Order of two Bloch levels at R in a tetragonal lattice with space group P4/mmm

A particle in the infinite continuum has H = −∇² + V, with

V = −0.3 C₁ + C₂
C₁ = cos x + cos y
C₂ = cos x cos y cos z

The coordinates are the phases bᵢ·r of the cell's reciprocal basis, so ∇² = ∂x² + ∂y² + 0.25∂z², with energies in units of ħ²b₁²/2m. Reciprocal vectors G = (h, j, l) have integer entries, and |G|² = h² + j² + 0.25l².

At Bloch vector k = (1/2, 0, 1/2), sector A is even under (x, y, z) → (−x, y, z), (x, −y, z) and (−x, y, −z). Sector B is even under (x, −y, z), and odd under (−x, y, z) and (x, −y, −z). Bound their lowest levels, E_A and E_B, and Δ = E_B − E_A.

Bounds are rounded outwards (lower ones down, upper ones up), and each term in a sum's upper bound is rounded up. Percentages and bounds on Δ come from the printed numbers.

Term by term, V ≥ v = −(0.3×2 + 1×1) = −1.6.

Sector A has symmetrized waves of kinetic energy 0.3125, 0.8125, 1.3125, …, of which six are needed.

function | kinetic energy t | mean square
f₁ = cos(x/2) cos(z/2) | 0.3125 | 1/4
f₂ = cos(x/2) cos y cos(z/2) | 1.3125 | 1/8
f₃ = cos(x/2) cos y cos(3z/2) | 1.8125 | 1/8
f₄ = cos(3x/2) cos(z/2) | 2.3125 | 1/4
f₅ = cos(3x/2) cos y cos(z/2) | 3.3125 | 1/8
f₆ = cos(3x/2) cos y cos(3z/2) | 3.8125 | 1/8

C₁f₁ = (1/2) f₁ + f₂ + (1/2) f₄
C₂f₁ = (1/4) f₂ + (1/4) f₃ + (1/4) f₅ + (1/4) f₆
Vf₁ = −0.15 f₁ − 0.05 f₂ + 0.25 f₃ − 0.15 f₄ + 0.25 f₅ + 0.25 f₆

So f₁ has energy θ = 0.3125 − 0.15 = 0.1625, and squared couplings (after normalization) w₂ = 0.05²/2 = 0.00125, w₃ = 0.25²/2 = 0.03125, w₄ = 0.15² = 0.0225, w₅ = 0.25²/2 = 0.03125 and w₆ = 0.25²/2 = 0.03125. Orthogonal to f₁, H ≥ t + v ≥ 0.8125 − 1.6 = −0.7875. By the Schur complement, any E below −0.7875 with Σ w/(t + v − E) ≤ θ − E is a lower bound. At E = −0.79 the sum is 0.00125/0.5025 + 0.03125/1.0025 + 0.0225/1.5025 + 0.03125/2.5025 + 0.03125/3.0025 ≤ 0.003 + 0.032 + 0.015 + 0.013 + 0.011 = 0.074, and θ − E = 0.9525, so E_A ≥ −0.79. Temple's inequality gives nothing from f₁, since −0.7875, the bound on the sector's second level, doesn't exceed θ. V averages −0.15 in f₃, so f₁ + u f₃ has energy (0.1625 + 0.25 u + 0.83125 u²)/(1 + 0.5 u²), and u = −0.16 gives E_A ≤ 0.15.

Sector B starts at t = 0.3125, 0.8125, 1.3125, …, of which six are needed.

function | t | mean square
g₁ = sin(x/2) sin(z/2) | 0.3125 | 1/4
g₂ = sin(x/2) cos y sin(z/2) | 1.3125 | 1/8
g₃ = sin(x/2) cos y sin(3z/2) | 1.8125 | 1/8
g₄ = sin(3x/2) sin(z/2) | 2.3125 | 1/4
g₅ = sin(3x/2) cos y sin(z/2) | 3.3125 | 1/8
g₆ = sin(3x/2) cos y sin(3z/2) | 3.8125 | 1/8

C₁g₁ = −(1/2) g₁ + g₂ + (1/2) g₄
C₂g₁ = (1/4) g₂ − (1/4) g₃ − (1/4) g₅ + (1/4) g₆
Vg₁ = 0.15 g₁ − 0.05 g₂ − 0.25 g₃ − 0.15 g₄ − 0.25 g₅ + 0.25 g₆

Here θ = 0.3125 + 0.15 = 0.4625, and w₂ = 0.05²/2 = 0.00125, w₃ = 0.25²/2 = 0.03125, w₄ = 0.15² = 0.0225, w₅ = 0.25²/2 = 0.03125 and w₆ = 0.25²/2 = 0.03125. E must stay below 0.8125 − 1.6 = −0.7875. At E = −0.79 the sum is 0.00125/0.5025 + 0.03125/1.0025 + 0.0225/1.5025 + 0.03125/2.5025 + 0.03125/3.0025 ≤ 0.003 + 0.032 + 0.015 + 0.013 + 0.011 = 0.074, and θ − E = 1.2525, so E_B ≥ −0.79. Temple fails, as −0.7875 ≤ θ. V averages 0.15 in g₃, so g₁ + u g₃ has energy (0.4625 − 0.25 u + 0.98125 u²)/(1 + 0.5 u²), and u = 0.16 gives E_B ≤ 0.45.

So far −0.94 ≤ Δ ≤ 1.24, which leaves the order open. Now let P project on a sector's n functions of least kinetic energy, listed above or not. Ritz's upper bound ignores the rest. Schur's lower bound keeps the couplings to them, but lowers V to −1.6 among them. Aronszajn's lowers W = V + 1.6 ≥ 0 to WP(PWP)⁻¹PW, and also bounds the second level, which Temple's inequality needs.

sector | n | Ritz (upper) | Schur | Aronszajn | Temple | (upper − best lower)/splitting | time
A | 1 | 0.17 | −0.79 | −0.79 | no bound | 320% | 5 ms
A | 3 | 0.17 | −0.06 | −0.03 | −2.04 | 67% | 6 ms
A | 8 | 0.126 | 0.092 | 0.094 | −0.048 | 11% | 6 ms
A | 18 | 0.10813 | 0.10749 | 0.10751 | 0.10012 | 0.21% | 6 ms
A | 41 | 0.107669 | 0.107640 | 0.107640 | 0.107039 | 0.0097% | 10 ms
A | 91 | 0.10764465 | 0.10764461 | 0.10764461 | 0.10764342 | 1.3×10⁻⁵% | 24 ms
B | 1 | 0.47 | −0.79 | −0.79 | no bound | 420% | 5 ms
B | 3 | 0.47 | 0.06 | 0.10 | no bound | 123% | 6 ms
B | 8 | 0.429 | 0.384 | 0.387 | 0.267 | 14% | 6 ms
B | 18 | 0.40796 | 0.40722 | 0.40724 | 0.39967 | 0.24% | 7 ms
B | 41 | 0.407429 | 0.407385 | 0.407386 | 0.406555 | 0.014% | 11 ms
B | 91 | 0.40739197 | 0.40739193 | 0.40739193 | 0.40739084 | 1.3×10⁻⁵% | 25 ms

Hence 0.29974728 ≤ Δ ≤ 0.29974736, and A is lower. Among all the levels at this k (uncertified), E_A is band 2 and E_B is band 4.

First-order perturbation theory gives Δ = 0.3. Second order gives 0.1625 − 0.00125/1 − 0.03125/1.5 − 0.0225/2 − 0.03125/3 − 0.03125/3.5 ≈ 0.10982 for A, which is provably too high, by about 0.73% of |Δ|. For B it gives 0.4625 − 0.00125/1 − 0.03125/1.5 − 0.0225/2 − 0.03125/3 − 0.03125/3.5 ≈ 0.40982, which is provably too high, by about 0.81% of |Δ|.

Against E_B ≈ 0.4074, at n = 8 the Ritz value, 0.4286, is 0.0212 too high and the Schur bound, 0.3845, is 0.0229 too low. The omitted part of the state has mean kinetic energy 3.5 and mean potential −0.1 (uncertified), where the bound assumes −1.6. Giving every omitted function the least of their kinetic energies, 3.3125, makes the Schur bound 0.3779, which multiplies its error by 1.3.